Testing a 2-RDM bound against second-order perturbation theory: three C–H σ bonds of methylsodium with its C–H5 bond stretched to 1.75 Å

Methylsodium (CH₃Na, SMILES [Na]C), with its C–H5 bond stretched from 1.09 to 1.75 Å. Bond lengths in Å: C–H3, C–H4 1.09. We keep 6 electrons in 6 localized RHF/cc-pVDZ orbitals, and freeze the other 14. Filled in the mean field: 1 = σ(C–H3), 2 = σ(C–H4), 3 = σ(C–H5). Empty: 4 = σ*(C–H5), 5 = σ*(C–H3), 6 = σ*(C–H4).

H = Σ h_pq E_pq + ½ Σ (pq|rs)(E_pq E_rs − δ_qr E_ps), where E_pq = a_p†a_q + b_p†b_q, and a and b annihilate up and down electrons. Our bounds are for this finite model, defined by these rounded integrals, with h_pq = h_qp, (pq|rs) = (qp|rs) = (rs|pq) and all others zero. Repulsion integrals under 12 were replaced by their mean field. All energies are in millihartree.
h11 = −2704, h22 = −2704, h33 = −2071, h44 = −2049, h55 = −1860, h66 = −1860, h12 = −173, h13 = −71, h14 = −45, h15 = −271, h16 = −65, h23 = −71, h24 = −45, h25 = −65, h26 = −271, h34 = −362, h35 = −47, h36 = −47, h45 = −10, h46 = −10, h56 = −36
(11|11) = 688, (11|22) = 401, (11|33) = 321, (11|44) = 404, (11|55) = 634, (11|66) = 416, (22|22) = 688, (22|33) = 321, (22|44) = 404, (22|55) = 416, (22|66) = 634, (33|33) = 479, (33|44) = 473, (33|55) = 324, (33|66) = 324, (44|44) = 537, (44|55) = 414, (44|66) = 414, (55|55) = 639, (55|66) = 432, (66|66) = 639
(12|12) = 16, (13|13) = 13, (14|14) = 25, (15|15) = 152, (16|16) = 20, (23|23) = 13, (24|24) = 25, (25|25) = 20, (26|26) = 152, (34|34) = 145, (45|45) = 23, (46|46) = 23, (56|56) = 22
(11|12) = 22, (11|25) = 32, (11|26) = 89, (11|34) = 109, (11|35) = 23, (11|46) = −20, (11|56) = 12, (22|12) = 22, (22|15) = 89, (22|16) = 32, (22|34) = 109, (22|36) = 23, (22|45) = −20, (22|56) = 12, (33|13) = 18, (33|14) = 23, (33|15) = 54, (33|23) = 18, (33|24) = 23, (33|26) = 54, (33|34) = −38, (33|45) = 14, (33|46) = 14, (44|13) = 15, (44|14) = 17, (44|15) = 92, (44|23) = 15, (44|24) = 17, (44|26) = 92, (44|34) = 26, (55|12) = 15, (55|25) = 24, (55|26) = 98, (55|34) = 113, (55|35) = 19, (55|46) = −15, (66|12) = 15, (66|15) = 98, (66|16) = 24, (66|34) = 113, (66|36) = 19, (66|45) = −15
(12|16) = 15, (12|25) = 15, (12|56) = 14, (13|14) = 17, (13|45) = 13, (14|45) = 20, (15|26) = 39, (15|34) = 39, (16|25) = 13, (16|56) = 18, (23|24) = 17, (23|46) = 13, (24|46) = 20, (25|56) = 18, (26|34) = 39, (35|45) = 14, (36|46) = 14

To see why a bound on the energy E of the lowest singlet is loose, we weaken the correlation. Let F = Σ ε_p n_p, where ε is the diagonal of the Fock matrix, and replace H by F + λ(H − F). Does the bound get the energy right to second order in λ, and which conditions make it do so? The variational 2-RDM (two-electron reduced density matrix) lower bound, or bootstrap, is a semidefinite program. Its unknowns are the one- and two-body moments (expectation values), and it minimizes ⟨H⟩ under conditions that the true state meets. The moments that it finds, the minimizer, need not be those of any state. They can be taken real, and averaged over spin rotations. We start with the sum rules ⟨N⟩ = 6, ⟨E_pq N⟩ = 6⟨E_pq⟩ and ⟨S²⟩ = 0, and with ⟨O†O⟩ ≥ 0 for every O that removes two electrons (the P condition), adds two (Q) or moves one (G). At each step we try further conditions, shortlist them by their results, and from that list keep the cheapest that gains at least three quarters as much as the best, as λ → 0 when we aim at weak coupling and otherwise at λ = 1.

For orbital 1, say, α1 = a1†a1, β1 = b1†b1, α1′ = 1 − α1, n1 = E11, m1 = 2 − n1, S1 is its spin, and z1, s1 and d1 project on zero, single and double occupation. A configuration lists the number of electrons in each orbital. The upper bound comes from a trial state, here the lowest singlet eigenvector, at −9078.638. Its main configurations, with their weights rounded down, are 222000 94.2%, 220200 3.6%, 022020 0.69%, 202002 0.69%, 121110 0.15%, 211101 0.15%. Numbers are computed in floating point unless they are called proved. Proved bounds are rounded outwards. Unproved energies and gains can be off by 1 in their last digit, as we round them so that they add up. Working uses the printed numbers, an expectation value given without working uses the unrounded moments, and a 0 may be a small number rounded.

The ε_p = h_pp + Σ_i [2(pp|ii) − (pi|pi)], summed over filled i, are −601, −601, −334, 318, 716 and 716. The mean-field determinant has ⟨H⟩ = −9015.
Second-order perturbation theory lowers the energy by λ² times the sum over excitations of a squared matrix element divided by the rise in F. That is 145²/1304 ≈ 16.12 for 33→44, 152²/2634 ≈ 8.77 for 11→55, 152²/2634 ≈ 8.77 for 22→66, 4·39²/1969 ≈ 3.09 for 13→45, 4·39²/1969 ≈ 3.09 for 23→46, 4(39² − 39·13 + 13²)/2634 ≈ 1.80 for 12→56, 25²/1838 ≈ 0.34 for 11→44, 25²/1838 ≈ 0.34 for 22→44 and 0.33 for the rest, which add up to 42.65.

At λ = 1, ½ and ¼, the lowest singlet's energy less the determinant's, divided by λ², is −63.638, −50.537 and −46.168. The gaps that P, Q and G leave, divided by λ², are 3.239, 1.663 and 1.291. Their limit as λ → 0 comes from another semidefinite program, for the first- and second-order changes in the moments, and is 1.061. It isn't zero, so P, Q and G get even the second-order energy wrong.

Step 1. We aim at weak coupling, and look at λ = ¼, with the lowest eigenvector there as the trial state. We show a few of the moments, rounded, in units of 10⁻⁵. We mostly pick ones that differ a lot from the trial state's, or that a test below depends on.
moment | meaning | trial state | minimizer
d4 | σ*(C–H5) doubly occupied | 99 | 103
n4 | electrons in σ*(C–H5) | 217 | 218
m1m3 | holes in σ(C–H3) times holes in σ(C–H5) | 10 | 43
m2m3 | holes in σ(C–H4) times holes in σ(C–H5) | 10 | 43
S1·S4 | spin correlation of σ(C–H3) and σ*(C–H5) | 0 | −5
E51² | a pair from σ(C–H3) to σ*(C–H3) | −3132 | −3237
E62² | a pair from σ(C–H4) to σ*(C–H4) | −3132 | −3237
Against the trial state, the minimizer changes the terms of H that move no electrons by +0.084. Among the others, it saves most on moving a pair from σ(C–H3) to σ*(C–H3) (−0.040), then a pair from σ(C–H4) to σ*(C–H4) (−0.040), then a pair from σ(C–H3) to σ*(C–H5) (−0.026).
With K = n4 + n5 + n6 electrons excited, ⟨K(K − 1)⟩/⟨K⟩ would be 1 for double excitations alone. It is 1.00 in the trial state and 1.51 in the minimizer, whose excitations come in larger bunches.

To leading order, a double excitation's probability is the square of its amplitude, the moment that moves two electrons from given filled to given empty spin orbitals. So the sum of those squares, divided by half the number of excited electrons, should be at most 1 to that order. It is 0.999 in the trial state and 1.027 in the minimizer, which gets more amplitude than it pays for in excited electrons.

To find the numbered tests, we scan thousands of simple inequalities at the minimizer, and pick a few that it breaks, favouring short ones with a large estimated gain.

(1) The spin of σ*(C–H5) can't pair fully with σ(C–H3), σ(C–H4) and σ(C–H5) at once. They have spin j ≤ 3/2, and its product with a spin ½ is at least −(j + 1)/2. So S4·(S1 + S2 + S3) ≥ −(5/4) s4.
⟨(5/4) s4 + S1·S4 + S2·S4 + S3·S4⟩ = (5/4)(13) + (−5) + (−5) + (−13) = −6.75, which is impossible. The trial state gives 10.4.

(2) The spin of σ(C–H5) can couple to σ*(C–H5) only while that holds one electron, and S3·S4 is −¾ in a singlet and ¼ in a triplet. So S3·S4 ≥ −¾ s4.
⟨¾ s4 + S3·S4⟩ = ¾(13) + (−13) = −3.25, which is impossible. The trial state gives 0.

Erdahl's T1 condition is ⟨O†O + OO†⟩ ≥ 0 for any sum O of products of three annihilators. The three-body terms cancel. T2 is like T1, but for products of a creator followed by two annihilators. T2′ extends T2 by letting each of its two squares add its own single annihilators, on any of the same orbitals, to O. Braces limit O to some orbitals. Three sets in braces give the orbitals for each of O's three factors. Doublet or quartet limits O to that spin. We can ask that a few orbitals have a positive reduced density matrix, with only the electron numbers and spins that the other orbitals can complete. Its higher moments are new unknowns, shared with any other condition on those orbitals.
A condition's cost is its number of Lagrange multipliers: one for an equation or inequality, and r(r + 1)/2 for each spin block with r rows, which makes 2034 for P, Q and G.
Several candidates are chosen in advance, with each factor on all the filled or all the empty orbitals. They include two blocks of T2′ that we already expect, together, to get the second order right. To search for good orbitals for another condition, we estimate the gains of many choices at the λ that we look at, solve with up to three of the most promising, and list the best at that λ. Other candidates may just take the orbitals of a numbered test. In all we solve with 15 conditions, and list 13.
condition | cost | gap/λ² at 1 | at ½ | at ¼ | as λ → 0
(2) alone | 1 | 3.234 | 1.502 | 1.099 | 0.867
T2 on {4}†{3}{4} | 4 | 3.234 | 1.502 | 1.099 | 0.867
T2′ on {4}†{3}{4} | 22 | 3.234 | 1.502 | 1.099 | 0.867
quartet T1 | 210 | 3.096 | 1.636 | 1.282 | 1.056
T2 on {1,2,3}†{4,5,6}{4,5,6} | 423 | 3.239 | 1.663 | 1.291 | 1.061
T2 on {3,4,6} | 423 | 3.111 | 1.443 | 1.059 | 0.840
T2′ on {1,2,3}†{4,5,6}{4,5,6} | 825 | 2.331 | 0.689 | 0.326 | 0.179
T2′ on {4,5,6}†{1,2,3}{1,2,3} | 825 | 2.723 | 1.097 | 0.605 | 0.273
density matrix of {1,2,3,4} | 860 | 2.312 | 1.053 | 0.750 | 0.581
density matrix of {1,2,5,6} | 860 | 1.906 | 0.439 | 0.117 | 0.006
T2′ on {1,2,3}†{4,5,6}{4,5,6} plus T2′ on {4,5,6}†{1,2,3}{1,2,3} | 1650 | 2.273 | 0.662 | 0.255 | 0.000
T2 on {1,2,3}†{1,2,3}{4,5,6} | 1863 | 2.186 | 0.639 | 0.339 | 0.212
T2 on {4,5,6}†{1,2,3}{4,5,6} | 1863 | 2.589 | 0.974 | 0.586 | 0.497
The cheapest that gets the second order right, to these digits, is T2′ on {1,2,3}†{4,5,6}{4,5,6} plus T2′ on {4,5,6}†{1,2,3}{1,2,3}. We keep T2′ on {1,2,3}†{4,5,6}{4,5,6}.

Step 2. We aim at weak coupling, and look at λ = ¼, with the lowest eigenvector there as the trial state. The unit is now 10⁻⁶.
moment | meaning | trial state | minimizer
d5 | σ*(C–H3) doubly occupied | 249 | 256
m1m2 | holes in σ(C–H3) times holes in σ(C–H4) | 46 | 505
n5n6 | electrons in σ*(C–H3) times electrons in σ*(C–H4) | 46 | 460
S1·S6 | spin correlation of σ(C–H3) and σ*(C–H4) | 10 | 54
E51² | a pair from σ(C–H3) to σ*(C–H3) | −31324 | −31516
⟨K(K − 1)⟩/⟨K⟩ is 1.71, against 1.00 in the trial state.

The ratio of squared amplitudes to excited pairs is now 0.999.

(3) This tests the amplitude for moving two electrons from σ(C–H4) and σ*(C–H3) to σ(C–H3) and σ*(C–H4) with the T2 operators u = b5†a1a5 and v = b6†a2a5, writing (u,v) for ⟨u†v + vu†⟩.
(u,u) = ⟨α1α5β5′ + α1′α5′β5⟩ = ⟨½ n5 − d5 + ⅔ S1·S5⟩ = ½(646) − 256 + ⅔(−102) = −1, which is already impossible
(v,v) = ⟨α2α5β6′ + α2′α5′β6⟩ = ⟨½ n5 − ¼ m2n5 + ¼ m2n6 − ¼ n5n6 + ⅓ S2·S5 + ⅓ S2·S6 + ⅓ S5·S6⟩ = ½(646) − ¼(483) + ¼(1154) − ¼(460) + ⅓(54) + ⅓(−102) + ⅓(−49) ≈ 343
(u,v) = ⟨−a1†b6†b5a2⟩ = ⟨−⅓ E12E65 − ⅙ E62E15⟩ = −⅓(−471) − ⅙(600) = 57
For O = 7u − v, (O,O) = 49(−1) + 343 − 14(57) = −504, which is impossible. The trial state gives 123. Mixing in 504/627 ≈ 80% of the trial state would repair it, so alone it can close at most that much of the gap.

(4) W = 5 S2·S6 − 3 S1·S6 vanishes unless σ*(C–H4) has an unpaired electron. If only orbital 2 has one too, W ≥ −15/4, and if only 1 has, W ≥ −¾. If both have, W is ½ in the quartet and −4 or 3 in the doublets. So W ≥ −4 s6.
⟨4 s6 + 5 S2·S6 − 3 S1·S6⟩ = 4(134) + 5(−102) − 3(54) = −136, which is impossible. The trial state gives 38.

We solve with 17 conditions, and list 9.
condition | cost | gap/λ² at 1 | at ½ | at ¼ | as λ → 0
(3) alone | 1 | 2.321 | 0.673 | 0.304 | 0.137
density matrix of {1,2,6} | 105 | 2.254 | 0.598 | 0.257 | 0.115
T1 on {1,2,3}{1,2,3}{4,5,6} | 423 | 1.751 | 0.401 | 0.186 | 0.117
T2 on {1,2,6} | 423 | 2.301 | 0.667 | 0.314 | 0.158
T2′ on {4,5,6}†{1,2,3}{1,2,3} | 825 | 2.273 | 0.662 | 0.255 | 0.000
T1 on {1,2,3,5,6} | 875 | 1.662 | 0.357 | 0.155 | 0.095
quartet T2 on {1,2,4,5,6} | 1275 | 1.531 | 0.283 | 0.098 | 0.023
T2′ on {1,2,4,5,6}†{1,2}{5,6} | 1485 | 1.843 | 0.368 | 0.119 | 0.026
T2 on {1,2,3}†{1,2,3}{4,5,6} | 1863 | 1.992 | 0.478 | 0.201 | 0.102
The cheapest that gets the second order right, to these digits, is T2′ on {4,5,6}†{1,2,3}{1,2,3}. We keep T2′ on {4,5,6}†{1,2,3}{1,2,3}.

Step 3. We aim at full strength, and look at λ = 1. The unit is now 10⁻⁴.
moment | meaning | trial state | minimizer
m1n4 | holes in σ(C–H3) times electrons in σ*(C–H5) | 40 | 174
m2n4 | holes in σ(C–H4) times electrons in σ*(C–H5) | 40 | 174
m3n5 | holes in σ(C–H5) times electrons in σ*(C–H3) | 34 | 161
m3n6 | holes in σ(C–H5) times electrons in σ*(C–H4) | 34 | 161
E43² | a pair from σ(C–H5) to σ*(C–H5) | −3758 | −3813
Against the trial state, the minimizer changes the terms of H that move no electrons by +4.33. Among the others, it saves most on moving a pair from σ(C–H5) to σ*(C–H5) (−0.81), then a pair from σ(C–H3) to σ*(C–H3) (−0.73), then a pair from σ(C–H4) to σ*(C–H4) (−0.73).
⟨K(K − 1)⟩/⟨K⟩ is 1.60, against 1.05 in the trial state.

(5) This tests the amplitude for moving two electrons from σ(C–H3) and σ*(C–H5) to σ(C–H5) and σ*(C–H3) with the T1 operators u = b1a3a5, v = b2a3a6 and w = a1b1a4.
(u,u) = ⟨β1α3α5 + β1′α3′α5′⟩ = ⟨½ n5 + ¼ m1m3 − ¼ m1n5 − ¼ m3n5 − ⅓ S1·S3 − ⅓ S1·S5 + ⅓ S3·S5⟩ = ½(193) + ¼(162) − ¼(357) − ¼(161) − ⅓(6) − ⅓(−17) + ⅓(−9) ≈ 8.2
(v,v) = ⟨β2α3α6 + β2′α3′α6′⟩ = ⟨½ n6 + ¼ m2m3 − ¼ m2n6 − ¼ m3n6 − ⅓ S2·S3 − ⅓ S2·S6 + ⅓ S3·S6⟩ = ½(193) + ¼(162) − ¼(357) − ¼(161) − ⅓(6) − ⅓(−17) + ⅓(−9) ≈ 8.2
(w,w) = ⟨α1β1α4 + α1′β1′α4′⟩ = ⟨½ n4 + z1 − ½ m1n4⟩ = ½(836) + 85 − ½(174) = 416
(u,v) = ⟨a6†b2†b1a5⟩ = ⟨⅓ E21E65 + ⅙ E61E25⟩ = ⅓(−22) + ⅙(−15) ≈ −9.8
(u,w) = ⟨−a3†a5†a4a1⟩ = ⟨−⅙ E31E54 + ⅙ E51E34⟩ = −⅙(−193) + ⅙(264) ≈ 76
(v,w) = 0
For O = 5u + 3v − w, (O,O) = 25(8.2) + 9(8.2) + 416 + 30(−9.8) − 10(76) − 6(0) ≈ −359, which is impossible. The trial state gives 240. So alone it can close at most 359/599 ≈ 60% of the gap.

We solve with 9 conditions, and list 7.
condition | cost | gap/λ² at 1 | at ½ | at ¼ | as λ → 0
(5) alone | 1 | 2.236 | 0.642 | 0.247 | 0.000
T1 on {1,2,3}{4,5,6}{4,5,6} | 423 | 1.850 | 0.475 | 0.181 | 0.000
T1 on {1,2,3}{1,2,3}{4,5,6} | 423 | 1.615 | 0.381 | 0.141 | 0.000
density matrix of {2,3,4,6} | 860 | 1.796 | 0.512 | 0.192 | 0.000
T2 on {1,2,3}†{1,2,3}{4,5,6} | 1863 | 1.852 | 0.442 | 0.154 | 0.000
quartet T2 on {1,2,3,4,5}†{1,2,3,5}{2,3,4,5,6} | 2485 | 0.863 | 0.206 | 0.080 | 0.000
all of T1 | 2695 | 0.643 | 0.171 | 0.068 | 0.000
We keep quartet T2 on {1,2,3,4,5}†{1,2,3,5}{2,3,4,5,6}.

Step 4. We aim at full strength, and look at λ = 1.
moment | meaning | trial state | minimizer
m1m2 | holes in σ(C–H3) times holes in σ(C–H4) | 15 | 34
m2n4 | holes in σ(C–H4) times electrons in σ*(C–H5) | 40 | 59
n4n6 | electrons in σ*(C–H5) times electrons in σ*(C–H4) | 32 | 51
E51E43 | electrons from σ(C–H3) to σ*(C–H3) and from σ(C–H5) to σ*(C–H5) | −771 | −828
E62E43 | electrons from σ(C–H4) to σ*(C–H4) and from σ(C–H5) to σ*(C–H5) | −771 | −823
Against the trial state, the minimizer changes the terms of H that move no electrons by +1.86. Among the others, it saves most on moving two electrons from σ(C–H3) and σ(C–H5) to σ*(C–H5) and σ*(C–H3) (−0.44), then two electrons from σ(C–H4) and σ(C–H5) to σ*(C–H5) and σ*(C–H4) (−0.40), then a pair from σ(C–H5) to σ*(C–H5) (−0.40).

We solve with 6 conditions, and list 5.
condition | cost | gap/λ² at 1 | at ½ | at ¼ | as λ → 0
T1 on {1,2,3}{1,2,3}{4,5,6} | 423 | 0.822 | 0.192 | 0.071 | 0.000
T2 on {1,2,3}†{1,2,3}{4,5,6} | 1863 | 0.863 | 0.206 | 0.080 | 0.000
all of T1 | 2695 | 0.578 | 0.115 | 0.036 | 0.000
quartet T2 | 4095 | 0.679 | 0.161 | 0.063 | 0.000
doublet T2 on {1,2,3,4,5,6}†{2,3,4,6}{2,3,4,6} | 4656 | 0.823 | 0.205 | 0.079 | 0.000
We keep all of T1.

At λ = 1 the gap is now 0.578, and the error in the second-order energy has gone from 1.061 to 0.000. Leaving out each addition in turn would lose 0.013, 0.000, 0.065 and 0.285 at λ = 1. For comparison, P, Q and G would leave 0.680 with all of T1 at a cost of 2695, or 0.065 with all of T2′ at a cost of 30201.

For the conditions that we kept, the Lagrange multipliers write H as a constant plus terms with nonnegative expectation values (a sum-of-squares certificate, too long to print). Rounding them and the trial state, checking in exact arithmetic and rounding the result outwards proves −9079.217 ≤ E ≤ −9078.638.
Evaluating the certificate in the trial state shows where the remaining gap is, rounded so as to add up: 0.010 in P, 0.021 in Q, 0.407 in G, 0.033 in T2′ on {1,2,3}†{4,5,6}{4,5,6}, 0.002 in T2′ on {4,5,6}†{1,2,3}{1,2,3}, 0.049 in quartet T2 on {1,2,3,4,5}†{1,2,3,5}{2,3,4,5,6} and 0.056 in all of T1.